The vertical singlet–triplet gap of GaP, by partitioning

GaP has a bond of 2.48 Å, with z pointing from Ga to P. Ĥ is the Coulomb Hamiltonian of 8 electrons (38 more are frozen) in 8 orbitals: 10σ² 11σ² 12σ² 5π² of Hartree–Fock (ROHF) in cc-pVTZ, and the 3 virtual combinations closest to the STO-3G space. Its rounded integrals define a finite-basis problem, not the continuum one. Energies are in mEh, with totals counted from E(ROHF) = −2264.009 Eh. The spin-averaged Fock levels are 10σ −711 (84% on P), 11σ −450 (69% on Ga), 12σ −279 (53% on Ga), 5π −152 (94% on P), 6π 128 (94% on Ga) and 13σ 294 (63% on Ga). Percentages are uncertified weights of orbitals on atoms and, below, of vectors in excitations i → a of the ROHF determinant (only the largest are listed). The active orbitals are then relaxed to minimize the mean energy of the two states below (CASSCF), and keep their names.

Bound G = E(triplet) − E(singlet) between the lowest states of each spin in these orbitals (labels in C₂v), from growing sets of perturbatively selected configurations. Bounds are rounded outwards. Widths are taken from the printed bounds; other table entries, intermediate steps and diagnostics use unrounded values.

As an exception, the bounds on G come from the printed bounds on the two energies. The Ritz bound U is rounded up.

Each set starts from the heaviest configuration in its spin's lowest state, as found by an untimed diagonalization. The kept configurations give a Ritz bound U, with residual r. Replacing Ĥ's block among the others by anything smaller gives a lower bound, as a small Schur complement. Two choices are a flat floor q, and a scaled diagonal U + κ(D − U), with D each configuration's mean energy. The best q and κ are found from that whole block, and proved by Cholesky factorizations. For small r, the scaled bound is usually about U − e₂/κ, where e₂ = Σr²/(D − U) is the second-order correction.

The singlet (492 ¹A₁ states) starts from another filling of 5π². Left outside is a state that is 87% other fillings of 5π², too low for a useful κ. With a residual norm of 190.66 and q = 8, the flat bound is 35.58 − √(27.58² + 190.66²) ≈ −157.1.
kept | ms | U | ‖r‖ | q | flat bound | e₂ | κ | scaled bound | state that limits κ
1 | 70 | 63.2 | 191 | 8 | −157.1 | – | – | – | 87% other fillings of 5π²
6 | 18 | 37.0 | 157 | 38 | −125.7 | – | – | – | 50% 12σ² → 5π²
16 | 34 | 17.5 | 117 | 39 | −113.2 | 14.9 | 0.08 | −92.2 | 50% 12σ² → 5π²
44 | 39 | 2.1 | 62.2 | 67 | −106.5 | 3.24 | 0.21 | −59.0 | 56% 12σ² → 5π²
104 | 54 | −1.0 | 28.4 | 263 | −64.3 | 0.546 | 0.46 | −52.6 | 45% 12σ² → 6π²
225 | 140 | −1.5 | 14.1 | 319 | −39.4 | 0.109 | 0.55 | −31.4 | 49% 11σ 12σ → 5π²
With 104 kept, the scaled bound is 51 under the uncertified −1.667, and the flat one 63. Plain U − e₂ is no bound: with 16 kept it gives 2.6, above that −1.667. The estimate e₂/κ = 0.20 fails in the last row, whose scaled bound is 30 below U.

The triplet (584 ³A₂ states) starts from ROHF's occupations. Its largest second-order terms are 8.50 (11σ 12σ → 6π²), 7.89 (11σ² → 6π²) and 4.84 (10σ → 13σ). With a residual norm of 177.61 and q = 125, the flat bound is 63.08 − √(61.92² + 177.61²) ≈ −125.1.
kept | ms | U | ‖r‖ | q | flat bound | e₂ | κ | scaled bound | state that limits κ
1 | 75 | 1.2 | 178 | 125 | −125.1 | 44.1 | 0.45 | −76.9 | 58% 12σ² → 5π 6π
7 | 48 | −5.9 | 176 | 127 | −139.2 | 42.1 | 0.46 | −86.0 | 52% 12σ² → 5π 6π
18 | 48 | −32.1 | 109 | 127 | −88.6 | 12.9 | 0.49 | −57.1 | 34% 5π → 6π
49 | 48 | −41.2 | 60.4 | 156 | −61.0 | 3.13 | 0.54 | −47.4 | 32% 5π → 6π
121 | 64 | −44.1 | 31.2 | 293 | −47.9 | 0.675 | 0.55 | −45.6 | 40% 12σ² → 6π²
265 | 150 | −44.74 | 12.9 | 295 | −45.30 | 0.105 | 0.56 | −44.95 | 42% 12σ² → 6π²
With 121 kept, the scaled bound is 0.73 under the uncertified −44.870, and the flat one 3.0. Plain U − e₂ is no bound: with 1 kept it gives −42.9, above that −44.870. Ignoring the signs outside the kept 121, as Gershgorin's discs do, would cut κ from 0.55 to −0.10.

Factorizations show that no other symmetry of either spin in this space falls below its bound. Row by row, with the better lower bound, G lies in [−140.1, 158.3], [−123.0, 119.8], [−74.6, 60.1], [−49.5, 17.8], [−44.6, 8.5] and [−43.45, −13.34]. The last is [−1.19, −0.36] eV, with a width of 70% of the uncertified |G| = 43.20 mEh. In this space the triplet is lower, as row 6 is the first to show.

Varying Ga–P, with new orbitals and about 45% kept:
Ga–P | singlet | energy | triplet | energy | G
2.20 Å | ¹B₁, 79% 12σ → 5π | [−19.55, −19.16] | ³B₁, 79% 12σ → 5π | [−36.73, −36.13] | [−17.57, −16.58]
2.48 Å | ¹A₁, 93% other fillings of 5π² | [−31.4, −1.5] | ³A₂, 93% ROHF's occupations | [−44.95, −44.74] | [−43.45, −13.34]
2.90 Å | ¹A₁, 91% other fillings of 5π² | [11.23, 11.39] | ³A₂, 91% ROHF's occupations | [−31.68, −31.53] | [−43.07, −42.76]
3.30 Å | ¹A₁, 89% other fillings of 5π² | [32.376, 32.426] | ³A₂, 86% ROHF's occupations | [−13.802, −13.756] | [−46.228, −46.132]
4.00 Å | ¹A₁, 78% other fillings of 5π² | [61.155, 61.165] | ³A₂, 63% ROHF's occupations | [5.267, 5.273] | [−55.898, −55.882]